The lowest G° level of four bosons on a centre of charge 4, by projecting the repulsion

Four identical spinless bosons of unit mass and charge −1 move around a fixed charge Z = 4. In the continuum and in atomic units, H = Σᵢ(pᵢ²/2 − 4/rᵢ) + Σᵢ<ⱼ 1/rᵢⱼ. The sector G° has L = 4 and odd parity, with multiplets at E₁ ≤ E₂ ≤ …. Enclose E₁.

Bounds and ranges are rounded outwards (lower ends down, upper ends up), with levels without repulsion and the blocks' levels rounded down. The shares kept and each step's gap come from the printed numbers.

Without repulsion the orbitals lie at −8/n², and G° begins with 1s²2p5g at −18.32; 1s²2p6g at −18.223. So E₁ ≥ −18.32. As Z → ∞ the lowest level becomes 1s²2p5g. The hydrogenic Slater integrals of 1s²2p5g, in units of Z, are F⁰ = 5/8 for 1s²; F⁰ = 59/243, G¹ = 112/2187 for 1s2p; F⁰ = 0.04000, G⁴ = 325/3265173504 for 1s5g; F⁰ = 0.03999, F² = 0.002634, G³ = 1.267×10⁻⁴, G⁵ = 8.897×10⁻⁵ for 2p5g.

For a projector P on pair functions, Cauchy–Schwarz gives 1/r₁₂ ≥ P(P r₁₂ P)⁻¹P (Bazley). With a single function this replaces ⟨1/r₁₂⟩ by 1/⟨r₁₂⟩. At Z = 4 the six pairs of 1s²2p5g G° are:
pair | number | ⟨1/r₁₂⟩ | ⟨r₁₂⟩ | share kept
1s² S | 1 | F⁰ = 2.500 | 0.5469 | 73%
1s2p P° | 2 | F⁰ + G¹/3 = 1.039 | 1.277 | 75%
1s5g G | 2 | F⁰ + G⁴/9 = 0.1600 | 6.885 | 91%
2p5g G° | 1 | F⁰ − F²/5 − G³/21 + G⁵/33 = 0.1578 | 6.994 | 91%
Summed over pairs, that keeps 3.83 of a repulsion of 5.06.

Let P cover all pairs from 1s, 2p, 5g, so that a boson outside this set feels no repulsion. Lower all omitted orbitals of each l to the first of them, written for instance ≥3d (Fox). This comparison Hamiltonian splits into blocks. The inner block, with all four in the set, has eight states, starting at −14.486. The others have infinitely degenerate levels. Here are the lowest few, one for each symmetry of the core, which is named by its largest component:
1s² S + ≥3d, ≥4f: −14.165 − 8/9 − 8/16 ≥ −15.554
1s²5g G + ≥3p: −14.195 − 8/9 ≥ −15.084
1s²2p P° + ≥6g: −14.600 − 8/36 ≥ −14.823
The first undercuts −14.486, so E₁ ≥ −15.554.

Next we add hydrogenic shells or compact orbitals r^(l+j) exp(−8r), j = 0, 1, …, whose one-boson levels are also replaced by lower bounds. Compact (1,1) means one s and one p in all. At each step E₁ lies above the lesser of the two block columns, and below full CI in the same orbitals, all verified in interval arithmetic. Gaps are relative to 4.157, the best CI energy's rise above −18.32, and times leave out the integrals and the other moves.
step | added | states | inner block's lowest level | lowest other block | CI | gap | seconds | other moves tried, and their gaps
1 | 1s, 2p, 5g | 8 | −14.486 | S + ≥3d, ≥4f at −15.554 | −13.265 | 55% | 0.1 | –
2 | 3p–4p, 3d–4d, 4f, 6g | 1321 | −14.672 | P° + ≥7g at −14.849 | −13.964 | 21% | 0.5 | compact (1,1): 45%
3 | compact (1,1) | 1976 | −14.365 | P° + ≥7g at −14.542 | −14.027 | 12% | 0.4 | 5d, 7g–8g: 19%
4 | compact (2,2,1) | 4160 | −14.240 | P° + ≥7g at −14.416 | −14.092 | 7.8% | 0.8 | 5d, 7g–8g: 9.9%
5 | 5d, 7g–8g | 13037 | −14.269 | P° + ≥9g at −14.350 | −14.130 | 5.3% | 2.1 | –
6 | compact (3,3,2,1) | 28752 | −14.225 | P° + ≥9g at −14.306 | −14.153 | 3.7% | 5.8 | 9g–10g: 4.4%
7 | 9g | 38270 | −14.227 | P° + ≥10g at −14.287 | −14.155 | 3.2% | 7.8 | –
8 | compact (5,4,3,2) | 73402 | −14.208 | P° + ≥10g at −14.268 | −14.163 | 2.5% | 14 | –
Step 2 moves the limiting block's ≥3d to ≥5d and ≥4f to ≥5f, worth 8(1/9 − 1/25 + 1/16 − 1/25) = 0.749, and the bound, now set by P° + ≥7g, gains 0.705. Step 5 moves the limiting block's ≥7g to ≥9g, worth 8(1/49 − 1/81) = 0.0645, and the bound, now set by P° + ≥9g, gains 0.066. The block P° + ≥10g still limits the last step. Further shells weren't added, within the limits set on the ladder. Thus −14.268 ≤ E₁ ≤ −14.163, from step 8.

These diagnostics are uncertified, and use unrounded values. The last CI state's repulsion of 3.29 comes mainly from the pair symmetries below. The fourth column is the share that the projection misses in each step's own CI state. The last is how far the lowest inner level, whichever state that then is, falls if this symmetry's repulsion is dropped.
symmetry | pairs | repulsion | missed at steps 1–8 | fall
S | 1.00 | 2.20 | 27%, 26%, 6.3%, 2.8%, 2.8%, 1.9%, 1.9%, 1.5% | 2.31
P° | 2.00 | 0.963 | 25%, 2.9%, 2.1%, 1.4%, 1.4%, 0.89%, 0.89%, 0.60% | 1.50
G | 2.00 | 0.0882 | 9.2%, 2.2%, 2.2%, 2.2%, 0.26%, 0.26%, 0.083%, 0.083% | 0.166
G° | 1.00 | 0.0440 | 9.4%, 3.4%, 3.4%, 3.4%, 0.74%, 0.73%, 0.45%, 0.45% | 0.0602
In all 0.039 is missed, 85% of it in S pairs, against a last gap of 0.105 that includes a drop of 0.060 to the block P° + ≥10g. Traces aside, the CI state (in brackets, the inner block's) has 1.998 (1.998) s, 1.002 (1.002) p and 1.000 (1.000) g bosons, and in unscreened orbitals it includes 20% (21%) 1s²2p8g, 19% (20%) 1s²2p7g, 19% (17%) 1s²3p8g and 18% (16%) 1s²3p7g.

A core with L = 0 and even parity can't couple with a free boson to G°. The G° continuum starts at the lowest P° level of three bosons, which a separate calculation puts in [−14.15, −14.14]. So E₁ is bound by 0.01 to 0.13. With the inner block's next level in place of its lowest, the best step gives only E₂ ≥ −14.268, which proves no gap above E₁.

Beyond first order, Δ = E₁ + (229/200)Z² − 1.26420Z lies in [−1.005, −0.899]. Projection and CI at other charges give:
Z = 6 (1s, 2p–3p, 3d–4d, 5g–9g + 14 compact): E₁ in [−34.647, −34.528], Δ in [−1.013, −0.893]
Z = 10 (1s, 2p–4p, 5g–9g + 14 compact): E₁ in [−102.980, −102.750], Δ in [−1.122, −0.892]